A Delsarte–Yudin test of the axes through a regular simplex with 17 vertices as a ground state of 1/r on ℝP¹⁵

N = 17 undirected axes in ℝ¹⁶ act as classical particles. Two at an angle θ have the distance r = sin θ. The energy E sums 1/r over all 136 pairs, and E₀ is its minimum. The candidate is the axes through the vectors in ℝ¹⁷ with 1 entry 16 and 16 entries −1, normalized, in the hyperplane of zero sum.

Bounds are rounded outwards (lower ones down, upper ones up).

Each has squared length 272. Moving j of the positive entries, in C(1, j) C(16, j) ways, lowers the dot product by 289j, so the inner product of the unit vectors is 1 − (17/16)j. For axes these inner products are squared.

With t = cos²θ, a pair has f(t) = 1/(1 − t)^(1/2). The zonal polynomials of ℝP¹⁵ are P₁ = (16t − 1)/15, P₂ = (120t² − 36t + 1)/85, P₃ = (704t³ − 440t² + 60t − 1)/323, … Decimals are calculated from unrounded values, and then rounded.
t | partners n | f | P₁ | P₂ | P₃
1/256 | 16 | 1.0019589 | −1/16 | 83/8192 | −0.0023910
So E/N = ½ Σ n f = 8.015671. The candidate's structure factors S_k = 1 + Σ n P_k are S₁ = 0, S₂ = 595/512, S₃ = 299387/311296, so it's a 1-design. Any configuration's S_k are sums of squares, and for h = Σ c_k P_k,
2E/N = 17c₀ − h(1) + Σ n (f − h) + Σ_(k≥1) c_k S_k.
A bound needs h ≤ f and c₁, c₂, … ≥ 0.

Equality needs h to touch f at the candidate's value of t, tangentially. That takes degree 1, which the design's strength covers. At t = 1/256, f = 1.0019589 and f′ = 0.50294406, so the tangent is h = 1.0314282 + 0.47151005 P₁. The slack f − h = (t − 1/256)² f⁽²⁾(ξ)/2 is nonnegative, like every derivative of f.

Hence E₀/N ≥ (17c₀ − h(1))/2 ≈ (17 × 1.0314282 − 1.5029383)/2. Both slack sums vanish exactly on the candidate, so it is a ground state, and 8.015670 ≤ E₀/N ≤ 8.015671. Newton's products have no negative coefficient on P₁, P₂, …, so the proof works for every f with nonnegative derivatives: the candidate is universally optimal in Cohn and Kumar's sense.